Casimir inequalities for a spin-(½, 3/2, ½) Heisenberg strip with three sites, one triangle and one square per cell

Each cell n ∈ ℤ has spins aₙ, bₙ and cₙ of lengths ½, 3/2 and ½ (ħ = 1), and

H = Σₙ [aₙ·bₙ + bₙ·cₙ + aₙ·cₙ + aₙ·bₙ₊₁ + bₙ·cₙ₊₁ + cₙ·aₙ₊₂].

Bound the ground-state energy per cell, e, in exact rationals by adding angular momenta.

Bounds and percentage ranges are rounded outwards (lower ends down, upper ends up), but a fraction's decimal after ≈ is rounded to the nearest. The gap and percentages come from the printed bounds.

Averaged over n, let x = ⟨aₙ·bₙ + bₙ·cₙ⟩/2, y = ⟨aₙ·cₙ⟩, z = ⟨aₙ·bₙ₊₁ + bₙ·cₙ₊₁⟩/2 and u = ⟨cₙ·aₙ₊₂⟩, so that e = 2x + y + 2z + u. A block here is two groups of spins, with one coupling inside each and one between them. The pairs in a group of total length A add up to [A(A + 1) − Σs(s + 1)]/2, and groups of lengths A ≥ B have a scalar product in [−B(A + 1), AB]. A block's lowest level, averaged over its images under the lattice's symmetries, is a linear inequality on the means, and a linear program combines these.

Single bonds give x ≥ −5/4, y ≥ −3/4, z ≥ −5/4 and u ≥ −3/4, so e ≥ −5/2 − 3/4 − 5/2 − 3/4 = −13/2 = −6.5.

Blocks of three spins:
- With a₁ + c₁ of length 0 or 1, 2 b₁·(a₁ + c₁) + 5 a₁·c₁ is at least 0 − 15/4 = −15/4 or −5 + 5/4 = −15/4, so 4x + 5y ≥ −15/4 (the last optimum had −35/4).
- a₁·(b₁ + b₂) ≥ −½×(3 + 1), so x + z ≥ −2 (was −5/2).
- c₁·(b₁ + a₃) ≥ −½×(2 + 1), so x + u ≥ −3/2 (was −2).
- c₂·(b₁ + a₄) ≥ −½×(2 + 1), so z + u ≥ −3/2 (was −2).
Then e = (1/5)(4x + 5y) + (11/10)(x + z) + (1/10)(x + u) + (9/10)(z + u) ≥ −3/4 − 11/5 − 3/20 − 27/20 = −89/20 = −4.45. An optimal point is x = −1, y = 1/20, z = −1, u = −1/2.

Blocks of four spins:
- c₂·(b₁ + b₂ + a₄) ≥ −½×(7/2 + 1), so x + z + u ≥ −9/4 (was −5/2).
Then e = (1/5)(4x + 5y) + (x + z) + (1/5)(x + z + u) + (4/5)(z + u) ≥ −3/4 − 2 − 9/20 − 6/5 = −22/5 = −4.4. An optimal point is x = −3/4, y = −3/20, z = −5/4, u = −1/4. Such blocks of five or six gain nothing in x, y, z and u alone.

Bring in the uncoupled p = ⟨bₙ·aₙ₊₁ + cₙ·bₙ₊₁⟩/2 and q = ⟨bₙ·bₙ₊₁⟩, which must cancel in the end:
- With b₁ + c₁ + b₂ of length ½, 3/2, 5/2 or 7/2, 7 a₁·(b₁ + c₁ + b₂) + b₁·c₁ + b₁·b₂ + c₁·b₂ is at least −21/4 − 15/4 = −9, −35/4 − 9/4 = −11, −49/4 + 1/4 = −12 or −63/4 + 15/4 = −12, so 8x + 7y + 7z + p + q ≥ −12.
- With b₁ + c₁ of length 1 or 2, −4 b₂·(b₁ + c₁) + 3 b₁·c₁ is at least −6 − 15/4 = −39/4 or −12 + 9/4 = −39/4, so 3x − 4p − 4q ≥ −39/4.
Then e = (1/7)(8x + 7y + 7z + p + q) + (3/4)(x + z + u) + (1/28)(3x − 4p − 4q) + (1/4)(z + u) ≥ −12/7 − 27/16 − 39/112 − 3/8 = −33/8 = −4.125. An optimal point is x = −3/4, y = −3/20, z = −39/40, u = −21/40, p = 27/160, q = 273/160.

Bring in the uncoupled r = ⟨bₙ·aₙ₊₂ + cₙ·bₙ₊₂⟩/2 and t = ⟨bₙ·aₙ₊₃ + cₙ·bₙ₊₃⟩/2, which must cancel in the end:
- With b₁ + b₂ + a₄ of length ½, 3/2, 5/2 or 7/2, 7 c₂·(b₁ + b₂ + a₄) + b₁·b₂ + b₁·a₄ + b₂·a₄ is at least −21/4 − 15/4 = −9, −35/4 − 9/4 = −11, −49/4 + 1/4 = −12 or −63/4 + 15/4 = −12, so 7x + 7z + 7u + q + r + t ≥ −12.
- With b₂ + a₃ of length 1 or 2, −4 b₁·(b₂ + a₃) + 3 b₂·a₃ is at least −6 − 15/4 = −39/4 or −12 + 9/4 = −39/4, so 3p − 4q − 4r ≥ −39/4.
- With b₁ + b₂ of length 0, 1, 2 or 3, −6 a₄·(b₁ + b₂) + b₁·b₂ is at least 0 − 15/4 = −15/4, −3 − 11/4 = −23/4, −6 − 3/4 = −27/4 or −9 + 9/4 = −27/4, so q − 6r − 6t ≥ −27/4.
- b₁·a₄ ≤ ½×3/2, so t ≤ 3/4.
Then e = (1/7)(8x + 7y + 7z + p + q) + (138/1351)(7x + 7z + 7u + q + r + t) + (64/1351)(3x − 4p − 4q) + (55/193)(z + u) + (3/193)(3p − 4q − 4r) + (9/1351)(q − 6r − 6t) − (12/193)t ≥ −12/7 − 1656/1351 − 624/1351 − 165/386 − 117/772 − 243/5404 − 9/193 = −786/193 ≈ −4.0725.

All two-group blocks of up to six among nine consecutive spins (ordered a₁, b₁, c₁, a₂, …), with 16 unknowns, give e ≥ −4.0056 from 14 inequalities, a separate certificate that is not printed. The uncoupled p, q, r and t were picked with hindsight, by trying subsets of the means in this program's certificate.

From above, take products of blocks in which two groups at full length are coupled to their least total spin. The projection theorem gives the moments, and a bond between blocks has their product. Periods of 1, 2 and 3 cells were searched.
- Single spins, repeated every cell: point a₁, c₁ up and b₁ down. Then x = −3/4, y = 1/4, z = −3/4 and u = 1/4, so e ≤ −5/2 = −2.5.
- Pairs, repeated every cell: couple b₁ with c₁ to total spin 1, pointing down, so that ⟨b₁·c₁⟩ = −5/4, ⟨bᶻ₁⟩ = −5/4 and ⟨cᶻ₁⟩ = 1/4; point a₁ up. Then x = (−5/8 − 5/4)/2 = −15/16, y = 1/8, z = (−5/8 − 5/16)/2 = −15/32 and u = 1/8, so e ≤ −41/16 = −2.5625.
- Up to four spins, repeated every two cells: couple b₁ + b₂ (spin 3) with a₁ + c₂ (spin 1) to total spin 2, pointing up, so that, for example, ⟨a₁·b₁⟩ = −1, ⟨bᶻ₁⟩ = 4/3 and ⟨aᶻ₁⟩ = −1/3; point c₁, a₂ down. Then x = (−2×1 − 2×2/3)/4 = −5/6, y = 1/6, z = (−2×1 − 2×2/3)/4 = −5/6 and u = 1/6, so e ≤ −3.

Numerically, locally translation-invariant density matrices on 9 spins certify e ≥ −3.873 (1 s for the best cluster tried), and a matrix-product state of bond dimension 32 certifies e ≤ −3.635 (1 s). The gap between the rational bounds −4.0056 (from all two-group blocks) and −3 is 1.01, about 28% of |e| ≈ 3.635. By the numerical bounds, the rational lower bound's own error is 13 to 37% of that gap.

The matrix-product state has x = −0.871, y = 0.123, z = −0.992, u = −0.032, p = −0.304, q = 1.730, r = −0.114 and t = −0.061 (uncertified). Its excess over −786/193, which includes its own error, is the sum of each inequality's slack times its multiplier:

inequality | slack | multiplier | product
8x + 7y + 7z + p + q ≥ −12 | 0.375 | 1/7 | 0.054
7x + 7z + 7u + q + r + t ≥ −12 | 0.290 | 138/1351 | 0.030
3x − 4p − 4q ≥ −39/4 | 1.433 | 64/1351 | 0.068
z + u ≥ −3/2 | 0.476 | 55/193 | 0.136
3p − 4q − 4r ≥ −39/4 | 2.374 | 3/193 | 0.037
q − 6r − 6t ≥ −27/4 | 9.530 | 9/1351 | 0.063
t ≤ 3/4 | 0.811 | 12/193 | 0.050

These products, from the rounded means, add up to 0.438.

With coupling J on the u bonds, e = 2x + y + 2z + Ju. Leaving out the uncoupled pairs, the inequalities above give:

J | optimal x, y, z, u | e ≥
0 to 2 | −3/4, −3/20, −5/4, −1/4 | −83/20 − (1/4)J
2 to 4 | −3/4, −3/20, −3/4, −3/4 | −63/20 − (3/4)J